Forces and potentials from energy bounds for ¹Σ⁺ and ³Σ⁺ in BHeH⁶⁺ (line, R = 1.5 bohr)

Two electrons move in the continuum around fixed nuclei: B, He and H lie on a line in that order, with spacing R, where R = 1.5. In atomic units Ĥ = h₁ + h₂ + 1/r₁₂, with h = −∇²/2 − 5/r_B − 2/r_He − 1/r_H. Energies omit the nuclear repulsion, 2/1.5 + 10/1.5 + 5/3 ≈ 9.667. The point group is C∞v, of whose rotations about the z axis only multiples of 45° are used to sort the states. In each of the sectors ¹Σ⁺ (totally symmetric) and ³Σ⁺, the levels are E₀ ≤ E₁ ≤ …, with each multiplet counted once. What does an enclosure of E₀ prove about the exact state?

Bounds are rounded outwards (lower ones and ρ down, upper ones up), and the factor 2λ + 2c − s is rounded up. Relative widths come from the printed numbers.

Certified lower bounds on the levels of h include −14.178 (1σ), −6.172 (2σ), −4.353 (3σ) and −4.256 (4σ). Their sums bound the levels of Ĥ, as the repulsion is positive. Bazley's projection, 1/r₁₂ ≥ (Q r₁₂ Q)⁻¹ with Q spanned by the pairs of 26 orbitals, restores part of it:

sector | some low configurations without repulsion | Bazley's E₀ ≥ | Bazley's E₁ ≥
¹Σ⁺ | (1σ)² −28.356, 1σ 2σ −20.350, 1σ 3σ −18.531 | −25.677 | −19.515
³Σ⁺ | 1σ 2σ −20.350, 1σ 3σ −18.531, 1σ 4σ −18.434 | −19.556 | −17.637

A normalized ψ of K correlated Gaussians has λ = ⟨Ĥ⟩ and r = (Ĥ − λ)ψ. Even with half its kinetic energy, h is certified to stay above −30. So with T the electrons' kinetic energy and any s > 0, Ĥ + c ≥ (T + s)/2 for c = 60 + s/2. Given ρ ≤ E₁ and μ ≥ ⟨r|(Ĥ + c)⁻¹|r⟩, the weighted Temple inequality bounds λ − E₀ by ε = μ(ρ + c)/(ρ − λ). Where Bazley's bound on E₀ is closer, ε is the distance to that. The part χ of ψ orthogonal to the exact state lies above ρ and has ⟨χ|Ĥ − E₀|χ⟩ ≤ ε, so ‖χ‖² ≤ b = ε/(ρ − λ) and ⟨χ|T|χ⟩ ≤ τ = 2ε + (2λ + 2c − s)b. By hydrogen's inequality ⟨χ|1/r|χ⟩ ≤ ‖χ‖‖∇χ‖, its 1/r₁₂ is at most √(bτ), and its Σ1/r over both electrons twice that. For an operator A ≥ 0, √⟨A⟩ obeys the triangle inequality, so the exact mean lies between the two values (√⟨ψ|A|ψ⟩ ± √⟨χ|A|χ⟩)², once the larger is divided by 1 − b. Each step is rounded outwards, with μ covering the rounding of λ, and each ± has one more unit in its last digit for the rounding of the root before it.

¹Σ⁺ has ρ = −19.515, s = 20 and c = 70. Some smaller bases give:

K | λ | μ | ε | b | τ | √(T in ψ) ± √τ | exact T
16 | −25.3740 | 0.00374 | 0.0323 | 0.00552 | 0.447 | 4.690 ± 0.670 | [16, 29]
32 | −25.37556 | 0.000309 | 0.00267 | 0.000456 | 0.0370 | 4.690 ± 0.194 | [20.2, 23.9]
64 | −25.375685 | 2.07×10⁻⁵ | 0.000179 | 3.06×10⁻⁵ | 0.00248 | 4.6896 ± 0.0499 | [21.52, 22.47]

At K = 128 (15 s), λ = −25.3756925 and μ = 1.85×10⁻⁶. Rounding up, ε = 0.0000160, b = 0.0000160/5.8606925 = 2.74×10⁻⁶, τ = 2·0.0000160 + 69.25·2.74×10⁻⁶ = 0.000222 and √(bτ) = 2.47×10⁻⁵.

A | mean in ψ | its root ± √(bound in χ) | exact mean | relative width
T | 21.99225 | 4.6896 ± 0.0150 | [21.85, 22.14] | 1.3%
1/r₁₂ | 2.810122 | 1.67634 ± 0.00498 | [2.793, 2.827] | 1.2%
Σ1/r_B | 9.364152 | 3.06009 ± 0.00704 | [9.321, 9.408] | 0.93%
Σ1/r_He | 1.344081 | 1.15935 ± 0.00704 | [1.327, 1.361] | 2.5%
Σ1/r_H | 0.669138 | 0.81801 ± 0.00704 | [0.657, 0.681] | 3.6%

³Σ⁺ has ρ = −17.637, s = 20 and c = 70. Some smaller bases give:

K | λ | μ | ε | b | τ | √(T in ψ) ± √τ | exact T
32 | −19.540 | 0.00431 | 0.016 | 0.00841 | 0.713 | 3.881 ± 0.846 | [9, 23]
64 | −19.5423 | 0.000397 | 0.0110 | 0.00578 | 0.490 | 3.881 ± 0.701 | [10, 22]
128 | −19.542503 | 3.31×10⁻⁵ | 0.000910 | 0.000478 | 0.0405 | 3.881 ± 0.203 | [13.5, 16.7]

At K = 256 (49 s), λ = −19.542513 and μ = 6.09×10⁻⁶. Rounding up, ε = 0.000168, b = 0.000168/1.905513 = 8.82×10⁻⁵, τ = 2·0.000168 + 80.92·8.82×10⁻⁵ = 0.00748 and √(bτ) = 0.000813.

A | mean in ψ | its root ± √(bound in χ) | exact mean | relative width
T | 15.06475 | 3.8813 ± 0.0866 | [14.3, 15.8] | 10%
1/r₁₂ | 0.76268 | 0.8733 ± 0.0287 | [0.71, 0.82] | 14%
Σ1/r_B | 5.81085 | 2.4106 ± 0.0405 | [5.61, 6.01] | 6.9%
Σ1/r_He | 2.69144 | 1.6406 ± 0.0405 | [2.56, 2.83] | 10%
Σ1/r_H | 0.93284 | 0.9658 ± 0.0405 | [0.85, 1.02] | 18%

The total energy E is E₀ ∈ [λ − ε, λ] plus the centres' own [9.6666, 9.6667]. The virial theorem gives the force on a uniform stretch, −R dE/dR = E + ⟨T⟩:

state | E | E + ⟨T⟩ | dE/dR | the frame tends to
¹Σ⁺ | [−15.7092, −15.7089] | [6.1408, 6.4311] | [−4.29, −4.09] | expand
³Σ⁺ | [−9.8761, −9.8758] | [4.4239, 5.9242] | [−4.0, −2.9] | expand

The exact means are ordered as follows.
T: ³Σ⁺ < ¹Σ⁺
1/r₁₂: ³Σ⁺ < ¹Σ⁺
Σ1/r_B: ³Σ⁺ < ¹Σ⁺
Σ1/r_He: ¹Σ⁺ < ³Σ⁺
Σ1/r_H: ¹Σ⁺ < ³Σ⁺